Casimir inequalities for a spin-(½, ½, 2) Heisenberg strip with three sites and one octagon per cell

Each cell n ∈ ℤ has spins aₙ, bₙ and cₙ of lengths ½, ½ and 2 (ħ = 1), and

H = Σₙ [4 (aₙ·bₙ + bₙ·cₙ₊₁ + cₙ·aₙ₊₂) + 3 aₙ·bₙ₊₁].

Bound the ground-state energy per cell, e, in exact rationals by adding angular momenta.

Bounds are rounded outwards (lower ones down, upper ones up). The gap and percentages come from the printed bounds.

Averaged over n, let x = ⟨aₙ·bₙ⟩, y = ⟨aₙ·bₙ₊₁⟩ and z = ⟨bₙ·cₙ₊₁ + cₙ·aₙ₊₂⟩/2, so that e = 4x + 3y + 8z. A block here is two groups of spins, with one coupling inside each and one between them. The pairs in a group of total length A add up to [A(A + 1) − Σs(s + 1)]/2, and groups of lengths A ≥ B have a scalar product in [−B(A + 1), AB]. A block's lowest level, averaged over its images under the lattice's symmetries, is a linear inequality on the means, and a linear program combines these.

Single bonds give x ≥ −3/4, y ≥ −3/4 and z ≥ −3/2, so e ≥ −3 − 9/4 − 12 = −69/4 = −17.25.

Blocks of three spins:
- b₁·(a₁ + c₂) ≥ −½×(5/2 + 1), so x + z ≥ −7/4 (the last optimum had −9/4).
- b₂·(a₁ + c₃) ≥ −½×(5/2 + 1), so y + z ≥ −7/4 (was −9/4).
Then e = 4(x + z) + 3(y + z) + z ≥ −7 − 21/4 − 3/2 = −55/4 = −13.75. An optimal point is x = −1/4, y = −1/4, z = −3/2. Such blocks of four, five or six gain nothing in x, y and z alone.

All two-group blocks of up to six among nine consecutive spins (ordered a₁, b₁, c₁, a₂, …), with 16 unknowns, give e ≥ −13.6365 from 15 inequalities, a separate certificate that is not printed.

From above, take products of blocks in which two groups at full length are coupled to their least total spin. The projection theorem gives the moments, and a bond between blocks has their product. Periods of 1, 2 and 3 cells were searched.
- Single spins, repeated every two cells: point a₁, b₂, c₂ up and b₁, c₁, a₂ down. Then x = −1/4, y = 1/4 and z = −1, so e ≤ −33/4 = −8.25.
- Pairs, repeated every two cells: couple c₃ with b₂ to total spin 3/2, pointing down, so that ⟨b₂·c₃⟩ = −3/2, ⟨cᶻ₃⟩ = −9/5 and ⟨bᶻ₂⟩ = 3/10; likewise c₂ with a₄, pointing up; point a₁ up and b₁ down. Then x = (−1/4 − 9/100)/2 = −17/100, y = 3/20 and z = (−2×9/10 − 2×3/2)/4 = −6/5, so e ≤ −983/100 = −9.83.
- Up to five spins, repeated every two cells: couple c₂ with b₁ + a₄ (spin 1) to total spin 1, pointing down, so that, for example, ⟨b₁·c₂⟩ = −3/2, ⟨cᶻ₂⟩ = −3/2 and ⟨bᶻ₁⟩ = 1/4; likewise c₃ with b₂ + a₅, pointing up. Then x = −1/16, y = 1/16 and z = −3/2, so e ≤ −193/16 = −12.0625.

Numerically, weighted clusters of 9 spins certify e ≥ −13.492 (1 s for the best cluster tried), and a matrix-product state of bond dimension 32 certifies e ≤ −12.672 (4 s). The gap between the rational bounds −13.6365 (from all two-group blocks) and −193/16 is 1.57, about 12% of |e| ≈ 12.672.

The matrix-product state has x = −0.188, y = −0.096 and z = −1.454 (uncertified). Its excess over −55/4, which includes its own error, is the sum of each inequality's slack times its multiplier:

inequality | slack | multiplier | product
x + z ≥ −7/4 | 0.108 | 4 | 0.432
y + z ≥ −7/4 | 0.200 | 3 | 0.600
z ≥ −3/2 | 0.046 | 1 | 0.046

These products, from the rounded means, add up to 1.078.

With coupling J on the x and z bonds, e = Jx + 3y + 2Jz. Keep to coupled pairs. Other blocks then matter too:
- a₁·(b₁ + b₂) ≥ −½×(1 + 1), so x + y ≥ −1.
- b₂·(a₁ + a₂ + c₃) ≥ −½×(3 + 1), so x + y + z ≥ −2.

J | optimal x, y, z | e ≥
0 to 3/2 | −1/4, −3/4, −1 | −9/4 − (9/4)J
3/2 to 12 | −1/4, −1/4, −3/2 | −3/4 − (13/4)J